A particle in a wavy disc with the harmonics 1, 4 and 5

A hard wall follows (0.8ρ cos t, ρ sin t), with ρ = 1 + 0.15 cos t − 0.1 cos 4t − 0.05 cos 5t. Bound the lowest eigenvalue λ of the continuum −∇² inside.

Bounds, including those on the sums u and v, are rounded outwards (lower ones down, upper ones up). Percentages come from the printed bounds.

The area is 0.814π, so Faber–Krahn gives λ ≥ 7.104. In polar coordinates, these two sums solve −∇²ψ = k²ψ exactly, for k = 2.7 and 2.85:

u = J₀(2.7r) + 0.39 J₁(2.7r) cos θ − 0.46 J₂(2.7r) cos 2θ − 0.08 J₃(2.7r) cos 3θ − 1.6 J₄(2.7r) cos 4θ − 1.9 J₅(2.7r) cos 5θ
v = J₀(2.85r) + 0.31 J₁(2.85r) cos θ − 0.39 J₂(2.85r) cos 2θ + 0.05 J₃(2.85r) cos 3θ − 1.3 J₄(2.85r) cos 4θ − 1.3 J₅(2.85r) cos 5θ

Along the part of the wall that symmetry doesn't repeat, with each term rounded to three decimals and left out if that gives zero:

t | r, θ | u on the wall | v on the wall
0° | 0.800, 0.0° | 0.133 + 0.219 − 0.178 − 0.012 − 0.071 − 0.019 = 0.072 | 0.066 + 0.168 − 0.160 + 0.009 − 0.070 − 0.017 = −0.004
15° | 0.882, 18.5° | 0.013 + 0.194 − 0.157 − 0.009 − 0.027 + 0.001 = 0.015 | −0.055 + 0.145 − 0.139 + 0.006 − 0.027 + 0.001 = −0.069
30° | 1.045, 35.8° | −0.194 + 0.127 − 0.069 + 0.007 + 0.140 + 0.063 = 0.074 | −0.253 + 0.087 − 0.060 − 0.005 + 0.135 + 0.054 = −0.042
45° | 1.124, 51.3° | −0.272 + 0.079 + 0.049 + 0.023 + 0.198 + 0.020 = 0.097 | −0.321 + 0.050 + 0.041 − 0.015 + 0.188 + 0.017 = −0.040
60° | 1.049, 65.2° | −0.198 + 0.065 + 0.143 + 0.021 + 0.028 − 0.053 = 0.006 | −0.257 + 0.045 + 0.123 − 0.015 + 0.027 − 0.046 = −0.123
75° | 0.929, 77.9° | −0.053 + 0.040 + 0.188 + 0.010 − 0.079 − 0.033 = 0.073 | −0.119 + 0.030 + 0.165 − 0.007 − 0.077 − 0.028 = −0.036
90° | 0.900, 90.0° | −0.013 + 0.200 − 0.107 = 0.080 | −0.080 + 0.177 − 0.104 = −0.007
105° | 0.948, 102.1° | −0.077 − 0.039 + 0.190 − 0.011 − 0.085 + 0.036 = 0.014 | −0.143 − 0.029 + 0.167 + 0.008 − 0.082 + 0.031 = −0.048
120° | 0.954, 114.8° | −0.085 − 0.078 + 0.136 − 0.018 + 0.021 + 0.035 = 0.011 | −0.151 − 0.057 + 0.119 + 0.012 + 0.020 + 0.030 = −0.027
135° | 0.868, 128.7° | 0.032 − 0.130 + 0.043 − 0.014 + 0.086 − 0.006 = 0.011 | −0.035 − 0.097 + 0.038 + 0.010 + 0.084 − 0.006 = −0.006
150° | 0.749, 144.2° | 0.211 − 0.182 − 0.052 − 0.003 + 0.045 − 0.014 = 0.005 | 0.147 − 0.142 − 0.047 + 0.002 + 0.045 − 0.012 = −0.007
165° | 0.667, 161.5° | 0.340 − 0.215 − 0.112 + 0.004 − 0.010 = 0.007 | 0.282 − 0.171 − 0.103 − 0.003 − 0.010 = −0.005
180° | 0.640, 180.0° | 0.382 − 0.226 − 0.133 + 0.007 − 0.032 + 0.007 = 0.005 | 0.326 − 0.180 − 0.122 − 0.005 − 0.032 + 0.006 = −0.007

A fine grid with a bound on the second derivative proves u ≥ 0.0049 and v ≤ −0.0011 on the whole wall. As v(0) = 1, a nodal domain of v lies inside, so λ ≤ 2.85² = 8.1225. If u were negative somewhere inside, that nodal domain would have the level 2.7², and so by Faber–Krahn an area of at least 0.7933π. For r ≤ 0.2, |Jₘ(x)| ≤ (x/2)ᵐ/m! gives u ≥ J₀(0.54) − 0.123 > 0. The remaining area 0.774π is too small. So u is positive, and by Barta λ ≥ 2.7² = 7.29. Linear programs for the coefficients, which must leave a margin for the gaps in the grid, give:

highest order | lower | upper | gap/upper | time
0 | 4.5 | 14.2 | 68% | 0.1 s
1 | 5.4 | 11.1 | 51% | 0.2 s
2 | 6.09 | 9.17 | 34% | 0.2 s
4 | 7.19 | 8.14 | 12% | 0.3 s
7 | 7.38 | 8.03 | 8.1% | 0.4 s
11 | 7.59 | 7.83 | 3.1% | 0.6 s
17 | 7.674 | 7.747 | 0.94% | 0.9 s

The best lower bound, 7.674, beats Faber–Krahn by 8.0%.